Adsorbed layer on the Lieb lattice, with V₁, V₂, V₃, V₃′, ε_A and ε_B

The infinite Lieb lattice consists of the integer points (x, y) with no odd coordinate (type A) or one (type B), with metric R² = x² + y². Each site has an occupation n = 0 or 1, and H = Σ V nᵢnⱼ, counting each pair once, with couplings labelled by symmetry class. A particle also costs ε_A on type A and ε_B on type B. The particles model adatoms on the top (A) and bridge (B) sites of an fcc(100) face, ignoring any lower symmetry of the substrate.

class | R² | example | pairs per site
1 | 1 | (0,0) to (1,0), A–B | 4/3
2 | 2 | (1,0) to (0,1), B–B | 4/3
3 | 4 | (0,0) to (2,0), A–A | 2/3
3′ | 4 | (−1,0) to (1,0), B–B, a site at its midpoint | 2/3

Bound the least energy per site E₀ at each coverage θ from 0 to 1, for (V₁, V₂, V₃, V₃′, ε_A, ε_B) = (8, 1, 2, 3, 8, 0), (3, 1, 1, 1, 0, 2) and (5, 3, 3, 2, 1, 0).

With spatial averages θ = ⟨n⟩ and P = ⟨nᵢnⱼ⟩, the energy per site is E = (4/3)V₁P₁ + (4/3)V₂P₂ + (2/3)V₃P₃ + (2/3)V₃′P₃′ + (1/3)ε_A θ_A + (2/3)ε_B θ_B. An inequality that holds in every state of a small cluster can be averaged over all the cluster's symmetry images. That makes it a linear constraint on these moments in any configuration, periodic or not. Below, a, b, c, … are the values on a cluster's sites, in order, and brackets give the classes of their pairs. Coexisting domains of two structures attain the chord between their points (θ, E). Kanamori's method proves a chord to be E₀ by writing E minus the chord as a sum of nonnegative terms. Overall θ = (θ_A + 2θ_B)/3.

For (8, 1, 2, 3, 8, 0), E = (8/3)θ_A + (32/3)P₁ + (4/3)P₂ + (4/3)P₃ + 2P₃′. A search of periodic cells suggests these structures, with moments (θ_A, θ_B, P₁, P₂, P₃, P₃′):
I: the empty lattice; (0, 0, 0, 0, 0, 0); θ = 0, E = 0
II: particles only at (0,1), with periods (2,2), (2,−2) (6-site √2×√2 cell); (0, 1/4, 0, 0, 0, 0); θ = 1/6, E = 0
III: particles only where x − y ≡ 1 mod 4 (6-site √2×√2 cell); (0, 1/2, 0, 1/4, 0, 0); θ = 1/3, E = 1/3
IV: particles only at (1,0), (0,1), (1,2), with periods (2,2), (2,−2) (6-site √2×√2 cell); (0, 3/4, 0, 1/2, 0, 1/2); θ = 1/2, E = 5/3
V: vacancies on type A and particles on type B; (0, 1, 0, 1, 0, 1); θ = 2/3, E = 10/3
VI: vacancies only where x + y ≡ 0 mod 4 (6-site √2×√2 cell); (1/2, 1, 1/2, 1, 0, 1); θ = 5/6, E = 10
VII: the full lattice; (1, 1, 1, 1, 1, 1); θ = 1, E = 18

Chord I–II is exact, as E = (8/3)θ_A + (32/3)P₁ + (4/3)P₂ + (4/3)P₃ + 2P₃′ ≥ 0.
On the square a (0,−1), b (−1,0), c (1,0), d (0,1) [types BBBB; ab, ac, bd, cd in class 2; ad, bc in 3′], the integer N = a+b+c+d has ⟨N⟩ = 4θ_B and ⟨N²⟩ = 4θ_B + 8P₂ + 4P₃′, so (N−1)(N−2) ≥ 0 gives L₁ = 1 − 4θ_B + 4P₂ + 2P₃′ ≥ 0.
Chord II–III is exact, as E − (2θ − 1/3) = (1/3)L₁ + 2θ_A + (32/3)P₁ + (4/3)P₃ + (4/3)P₃′ ≥ 0.
On (−1,0), (1,0) [types BB; in class 3′], L₂ = ⟨(1−a)(1−b)⟩ = 1 − 2θ_B + P₃′ ≥ 0.
On the sites of L₁, N = a+b+c+d has ⟨N⟩ = 4θ_B and ⟨N²⟩ = 4θ_B + 8P₂ + 4P₃′, so (N−2)(N−3) ≥ 0 gives L₃ = 3 − 8θ_B + 4P₂ + 2P₃′ ≥ 0.
Chord III–IV is exact, as E − (8θ − 7/3) = (4/3)L₂ + (1/3)L₃ + (32/3)P₁ + (4/3)P₃ ≥ 0.
On the right triangle a (0,0), b (1,0), c (0,1) [types ABB; ab, ac in 1; bc in 2], (a+b+c−1)(a+b+c−2) ≥ 0 gives L₄ = 1 − θ_A − 2θ_B + 2P₁ + P₂ ≥ 0.
Chord IV–V is exact, as E − (10θ − 10/3) = 2L₂ + (4/3)L₄ + (2/3)θ_A + 8P₁ + (4/3)P₃ ≥ 0.
On (0,0), (1,0) [types AB; in class 1], L₅ = ⟨(1−a)(1−b)⟩ = 1 − θ_A − θ_B + P₁ ≥ 0.
On (1,0), (0,1) [types BB; in class 2], L₆ = ⟨(1−a)(1−b)⟩ = 1 − 2θ_B + P₂ ≥ 0.
Chord V–VI is exact, as E − (40θ − 70/3) = 2L₂ + (32/3)L₅ + (4/3)L₆ + (28/3)(1 − θ_B) + (4/3)P₃ ≥ 0.
On (0,0), (2,0) [types AA; in class 3], L₇ = ⟨(1−a)(1−b)⟩ = 1 − 2θ_A + P₃ ≥ 0.
Chord VI–VII is exact, as E − (48θ − 30) = 2L₂ + (32/3)L₅ + (4/3)L₆ + (4/3)L₇ + (44/3)(1 − θ_B) ≥ 0.

So at chemical potential μ the ground state has θ = 1/6 for 0 < μ < 2, θ = 1/3 for 2 < μ < 8, θ = 1/2 for 8 < μ < 10, θ = 2/3 for 10 < μ < 40 and θ = 5/6 for 40 < μ < 48. A linear program at fixed θ also bounds E₀, starting from the range that the one-site moments leave each term alone (Fréchet's inequalities). The table gives its bound at the θ of II, III, IV, V and VI as larger clusters are admitted, and the worst gap there, relative to the 142/27 by which V beats a random arrangement with the same θ, which has E = 232/27.

θ | 1/6 | 1/3 | 1/2 | 2/3 | 5/6 | gap
each term alone (Fréchet) | 0 | 0 | 4/3 | 10/3 | 10 | 6.3%
plus L on ≤ 3 sites | 0 | 0 | 5/3 | 10/3 | 10 | 6.3%
plus L on ≤ 4 sites | 0 | 1/3 | 5/3 | 10/3 | 10 | 0

For (3, 1, 1, 1, 0, 2), E = (4/3)θ_B + 4P₁ + (4/3)P₂ + (2/3)P₃ + (2/3)P₃′. The candidates are:
I: θ = 0, E = 0
VIII: particles only where x + y ≡ 0 mod 4 (6-site √2×√2 cell); (1/2, 0, 0, 0, 0, 0); θ = 1/6, E = 0
IX: particles only at (0,0), (2,2), (0,3), with periods (4,0), (2,4) (12-site cell); (1/2, 1/8, 0, 0, 1/8, 0); θ = 1/4, E = 1/4
X: particles on type A and vacancies on type B; (1, 0, 0, 0, 1, 0); θ = 1/3, E = 2/3
XI: particles only at (0,0), (3,0), (2,1), (1,2), (3,2), (0,3), with periods (4,0), (2,4) (12-site cell); (1/4, 5/8, 1/16, 3/8, 0, 3/8); θ = 1/2, E = 11/6
V: θ = 2/3, E = 10/3
XII: vacancies only at (0,0), (2,2), (0,3), with periods (4,0), (2,4) (12-site cell); (1/2, 7/8, 3/8, 3/4, 1/8, 3/4); θ = 3/4, E = 17/4
VI: θ = 5/6, E = 16/3
VII: θ = 1, E = 8

Chord I–VIII is exact, as E = (4/3)θ_B + 4P₁ + (4/3)P₂ + (2/3)P₃ + (2/3)P₃′ ≥ 0.
On (0,0), (1,0), (2,0) [types ABA; ab, bc in 1; ac in 3], (a+b+c−1)(a+b+c−2) ≥ 0 gives L₈ = 1 − 2θ_A − θ_B + 2P₁ + P₃ ≥ 0.
On a (0,0), b (1,0), c (2,0), d (0,1), e (0,2), f (2,2) [types ABABAA], add these lines, whose means follow the arrows:
  f − (a + c + e) → −2θ_A
  −(b + d) → −2θ_B
  2(ab + ad) + bc + de → 6P₁
  2bd → 2P₂
  ac + ae → 2P₃
  be + cd − (bf + df) → 0, in a further class 4, with R² = 5
  ce − af → 0, in a further class 5′, with R² = 8
Over 2⁶ states the least sum is −1, so L₉ = 1 − 2θ_A − 2θ_B + 6P₁ + 2P₂ + 2P₃ ≥ 0.
Chord VIII–IX is exact, as E − (3θ − 1/2) = (1/3)L₈ + (1/6)L₉ + (7/3)P₁ + P₂ + (2/3)P₃′ ≥ 0.
On the centred square a (0,−1), b (−1,0), c (0,0), d (1,0), e (0,1) [types BBABB; ac, bc, cd, ce in 1; ab, ad, be, de in 2; ae, bd in 3′], N = a+b+c+d+e has ⟨N⟩ = θ_A + 4θ_B and ⟨N²⟩ = θ_A + 4θ_B + 8P₁ + 8P₂ + 4P₃′, so (N−1)(N−2) ≥ 0 gives L₁₀ = 1 − θ_A − 4θ_B + 4P₁ + 4P₂ + 2P₃′ ≥ 0.
Chord IX–X is exact, as E − (5θ − 1) = (2/3)L₈ + (1/3)L₁₀ + (4/3)P₁ ≥ 0.
On the sites of L₁₀, N = a+b+2c+d+e has ⟨N⟩ = 2θ_A + 4θ_B and ⟨N²⟩ = 4θ_A + 4θ_B + 16P₁ + 8P₂ + 4P₃′, so (N−2)(N−3) ≥ 0 gives L₁₁ = 3 − 3θ_A − 8θ_B + 8P₁ + 4P₂ + 2P₃′ ≥ 0.
Chord X–XI is exact, as E − (7θ − 5/3) = (2/3)L₈ + (1/3)L₁₁ ≥ 0.
On the sites of L₁₀, N = a+b+2c+d+e has ⟨N⟩ = 2θ_A + 4θ_B and ⟨N²⟩ = 4θ_A + 4θ_B + 16P₁ + 8P₂ + 4P₃′, so (N−3)(N−4) ≥ 0 gives L₁₂ = 6 − 5θ_A − 12θ_B + 8P₁ + 4P₂ + 2P₃′ ≥ 0.
Chord XI–V is exact, as E − (9θ − 8/3) = (2/3)L₈ + (1/3)L₁₂ ≥ 0.
On the sites of L₁₀, N = a+b+c+d+e has ⟨N⟩ = θ_A + 4θ_B and ⟨N²⟩ = θ_A + 4θ_B + 8P₁ + 8P₂ + 4P₃′, so (N−3)(N−4) ≥ 0 gives L₁₃ = 6 − 3θ_A − 12θ_B + 4P₁ + 4P₂ + 2P₃′ ≥ 0.
Chord V–XII is exact, as E − (11θ − 4) = (4/3)L₅ + (2/3)L₈ + (1/3)L₁₃ ≥ 0.
On the sites of L₉, add:
  2f − 3(c + e) − 4a → −8θ_A
  −4(b + d) → −8θ_B
  2(ab + ad) + bc + de → 6P₁
  2bd → 2P₂
  ac + ae → 2P₃
  be + cd − (bf + df) → 0, in class 4
  ce − af → 0, in class 5′
Over 2⁶ states the least sum is −7, so L₁₄ = 7 − 8θ_A − 8θ_B + 6P₁ + 2P₂ + 2P₃ ≥ 0.
Chord XII–VI is exact, as E − (13θ − 11/2) = (2/3)L₂ + (7/3)L₅ + L₆ + (1/3)L₈ + (1/6)L₁₄ ≥ 0.
Chord VI–VII is exact, as E − (16θ − 8) = (2/3)L₂ + 4L₅ + (4/3)L₆ + (2/3)L₇ + (4/3)(1 − θ_B) ≥ 0.
So θ = 1/6 for 0 < μ < 3, θ = 1/4 for 3 < μ < 5, θ = 1/3 for 5 < μ < 7, θ = 1/2 for 7 < μ < 9, θ = 2/3 for 9 < μ < 11, θ = 3/4 for 11 < μ < 13 and θ = 5/6 for 13 < μ < 16. At θ = 1/3 the linear program's bound, with Fréchet's inequalities always kept, drops from 2/3 to 8/15 without L₈. No other single L matters there.

For (5, 3, 3, 2, 1, 0), E = (1/3)θ_A + (20/3)P₁ + 4P₂ + 2P₃ + (4/3)P₃′. The candidates are:
I: θ = 0, E = 0
II: θ = 1/6, E = 0
XIII: particles only where x + 2y ≡ 0 mod 6 (9-site cell); (1/3, 1/6, 0, 0, 0, 0); θ = 2/9, E = 1/9
XIV: particles only where x ≡ 1 mod 2 (3-site cell); (0, 1/2, 0, 0, 0, 1/2); θ = 1/3, E = 2/3
XV: particles only at (2,−1), (0,0), (0,1), (2,1), (2,2), (0,3), (1,4), (3,4), with periods (4,0), (0,6) (18-site cell); (1/3, 1/2, 1/12, 1/6, 0, 1/3); θ = 4/9, E = 16/9
XVI: vacancies only where x + 2y ≡ 0, 2 mod 6 (9-site cell); (1/3, 2/3, 1/6, 1/3, 0, 1/2); θ = 5/9, E = 29/9
XII: θ = 3/4, E = 83/12
VI: θ = 5/6, E = 53/6
VII: θ = 1, E = 43/3

Chord I–II is exact, as E = (1/3)θ_A + (20/3)P₁ + 4P₂ + 2P₃ + (4/3)P₃′ ≥ 0.
Chord II–XIII is exact, as E − (2θ − 1/3) = (1/3)L₁₀ + (16/3)P₁ + (8/3)P₂ + 2P₃ + (2/3)P₃′ ≥ 0.
Chord XIII–XIV is exact, as E − (5θ − 1) = (1/3)L₉ + (2/3)L₁₀ + 2P₁ + (2/3)P₂ + (4/3)P₃ ≥ 0.
On the sites of L₁₀, N = a+b+c+d+e has ⟨N⟩ = θ_A + 4θ_B and ⟨N²⟩ = θ_A + 4θ_B + 8P₁ + 8P₂ + 4P₃′, so (N−2)(N−3) ≥ 0 gives L₁₅ = 3 − 2θ_A − 8θ_B + 4P₁ + 4P₂ + 2P₃′ ≥ 0.
On a (0,0), b (1,0), c (2,0), d (0,1), e (2,1), f (0,2), g (1,2), k (2,2) [types ABABBABA], add:
  −(a + c + f + k) → −4θ_A
  −(b + d + e + g) → −4θ_B
  ab + ad + bc + ce + df + ek + fg + gk → 8P₁
  bd + be + dg + eg → 4P₂
  ac + af + ck + fk → 4P₃
Over 2⁸ states the least sum is −2, so L₁₆ = 1 − 2θ_A − 2θ_B + 4P₁ + 2P₂ + 2P₃ ≥ 0.
Chord XIV–XV is exact, as E − (10θ − 8/3) = (1/3)L₁₁ + (1/3)L₁₅ + (2/3)L₁₆ + (2/3)P₃ ≥ 0.
Chord XV–XVI is exact, as E − (13θ − 4) = (4/3)L₄ + (2/3)L₈ + (2/3)L₁₅ + (4/3)P₃ ≥ 0.
Chord XVI–XII is exact, as E − (19θ − 22/3) = (4/3)L₆ + 2L₈ + (2/3)L₁₃ ≥ 0.
Chord XII–VI is exact, as E − (23θ − 31/3) = (4/3)L₂ + 2L₅ + (10/3)L₆ + (4/3)L₈ + (1/3)L₁₄ ≥ 0.
Chord VI–VII is exact, as E − (33θ − 56/3) = (4/3)L₂ + (20/3)L₅ + 4L₆ + 2L₇ + (14/3)(1 − θ_B) ≥ 0.
So θ = 1/6 for 0 < μ < 2, θ = 2/9 for 2 < μ < 5, θ = 1/3 for 5 < μ < 10, θ = 4/9 for 10 < μ < 13, θ = 5/9 for 13 < μ < 19, θ = 3/4 for 19 < μ < 23 and θ = 5/6 for 23 < μ < 33. At θ = 5/9 the linear program's bound drops from 29/9 to 28/9 without L₈. No other single L matters there.

The searches whose results were kept took 0.3 s, with candidate clusters and inequalities already listed.